A donor with 31 nuclei, in a field

An electron spin 1/2 has H = 60 Sᶻ + Σ A S·I (model values, MHz) with 1 × ⁷⁵As (I = 3/2, A = 24), 6 × ²⁹Si (I = 1/2, A = 15), 12 × ²⁹Si (I = 1/2, A = 5) and 12 × ²⁹Si (I = 1/2, A = 2). Bound the lowest energy E at M = Sᶻ + Σ Iᶻ = −10, 0 and 12.

Bounds are rounded outwards (lower ones down, upper ones up), and the pieces' minima and the coefficients in Hψ/ψ are rounded down. Gains and percentages come from the printed bounds.

A star of bonds has no sign problem, so by Perron–Frobenius each group's total spin K is maximal in the lowest state, K = (3/2, 3, 6, 6). Give each a piece A S·K + βSᶻ − μm, with m = Sᶻ + Kᶻ. These sum to H − μM if Σβ = 60 + 3μ, and then E ≥ μM + the sum of their minima. Their lower Breit–Rabi levels are −A/4 − μm − ½√(A²(K+½)² + 2Aβm + β²), or AK/2 ± β/2 − μm in the stretched states m = ±(K+½). With μ = 0, β = (40, 20, 0, 0) gives E ≥ −44.158 − 37.869 − 17.500 − 7.000 = −106.527 at every M.

Barta's bound is E ≥ min Hψ/ψ for any ψ > 0, with the off-diagonal elements made negative. View a group as 2K qubits with n up, and take ψ = Π zⁿ. To the diagonal energy, flip-flops add −Σ|A|z(2K − n)/2 with the electron up, and −Σ|A|n/(2z) with it down.

M = −10. The basis state Sᶻ = −1/2, Kᶻ = (3/2, 1, −6, −6) gives E ≤ −(60 + 24×3/2 + 15×1 − 5×6 − 2×6)/2 = −34.5. With μ = −2 the minima are:
  A = 24, β = 8, at m = 0: −6 − ½√(48² + 8²) ≥ −30.332
  A = 15, β = 14, at m = −1/2: −3.75 − 1 − ½√(52.5² − 210 + 14²) ≥ −30.934
  A = 5, β = 21, at m = −7/2: −1.25 − 7 − ½√(32.5² − 735 + 21²) ≥ −22.055
  A = 2, β = 11, at m = −11/2: −0.5 − 11 − ½√(13² − 242 + 11²) ≥ −14.965
So E ≥ −30.332 − 30.934 − 22.055 − 14.965 + 20 = −78.286. With z = (1, 0.82, 0.18, 0.064), Hψ/ψ is at least:
  electron up, Σn = 6: −110.568 + 24n₁ + 13.65n₂ + 2.95n₃ + 1.064n₄, least at (0, 0, 0, 6): −104.184
  electron down, Σn = 7: 31.5 − 24n₁ − 16.647n₂ − 16.389n₃ − 16.625n₄, least at (3, 4, 0, 0): −107.088
So E ≥ −107.088 by Barta. Diagonalizing 173 states certifies [−62.862, −62.861], with ⟨Kᶻ⟩ ≈ (0.05, −0.33, −4.03, −5.60).

M = 0. The basis state Sᶻ = −1/2, Kᶻ = (3/2, 3, 2, −6) gives E ≤ −(60 + 24×3/2 + 15×3 + 5×2 − 2×6)/2 = −69.5. With μ = −1.3 the minima are:
  A = 24, β = 8, at m = 1: −6 + 1.3 − ½√(48² + 384 + 8²) ≥ −30.930
  A = 15, β = 10.1, at m = 3/2: −3.75 + 1.95 − ½√(52.5² + 454.5 + 10.1²) ≥ −30.579
  A = 5, β = 22, at m = 3/2: −1.25 + 1.95 − ½√(32.5² + 330 + 22²) ≥ −20.924
  A = 2, β = 16, at m = −9/2: −0.5 − 5.85 − ½√(13² − 288 + 16²) ≥ −12.203
So E ≥ −30.930 − 30.579 − 20.924 − 12.203 = −94.636. With z = (1.3, 1.3, 1.3, 1), Hψ/ψ is at least:
  electron up, Σn = 16: −187.8 + 27.6n₁ + 17.25n₂ + 5.75n₃ + 2n₄, least at (0, 0, 4, 12): −140.8
  electron down, Σn = 17: 31.5 − 21.231n₁ − 13.27n₂ − 4.424n₃ − 2n₄, least at (3, 6, 8, 0): −147.205
So E ≥ −147.205 by Barta. Diagonalizing 620 states certifies [−80.860, −80.859], with ⟨Kᶻ⟩ ≈ (1.08, 2.07, 1.76, −4.55).

M = 12. The basis state Sᶻ = −1/2, Kᶻ = (3/2, 3, 6, 2) gives E ≤ −(60 + 24×3/2 + 15×3 + 5×6 + 2×2)/2 = −87.5. With μ = −0.5 the minima are:
  A = 24, β = 30, at m = 1: −6 + 0.5 − ½√(48² + 1440 + 30²) ≥ −39.574
  A = 15, β = 11, at m = 5/2: −3.75 + 1.25 − ½√(52.5² + 825 + 11²) ≥ −32.924
  A = 5, β = 7.5, at m = 7/2: −1.25 + 1.75 − ½√(32.5² + 262.5 + 7.5²) ≥ −18.041
  A = 2, β = 10, at m = 7/2: −0.5 + 1.75 − ½√(13² + 140 + 10²) ≥ −8.862
So E ≥ −39.574 − 32.924 − 18.041 − 8.862 − 6 = −105.401. With z = (2.4, 4.5, 15, 40), Hψ/ψ is at least:
  electron up, Σn = 28: −1250.4 + 40.8n₁ + 41.25n₂ + 40n₃ + 41n₄, least at (3, 1, 12, 12): −114.75
  electron down, Σn = 29: 31.5 − 17n₁ − 9.167n₂ − 2.667n₃ − 1.025n₄, least at (3, 6, 12, 8): −114.706
So E ≥ −114.75 by Barta. Diagonalizing 86 states certifies [−93.256, −93.255], with ⟨Kᶻ⟩ ≈ (1.43, 2.87, 5.59, 2.56).

Each bound's distance from the upper end of E's enclosure, relative to that end's gain below the basis state. The last two bounds optimize a log ψ that is quadratic in the n's:
M | gain | pieces | Barta | quadratic, lower | quadratic, upper
−10 | 28.361 | 54% | 156% | −63.44 (2.0%) | −62.858 (0.011%)
0 | 11.359 | 121% | 584% | −84.34 (31%) | −80.772 (0.77%)
12 | 5.755 | 211% | 374% | −95.32 (36%) | −93.197 (1.0%)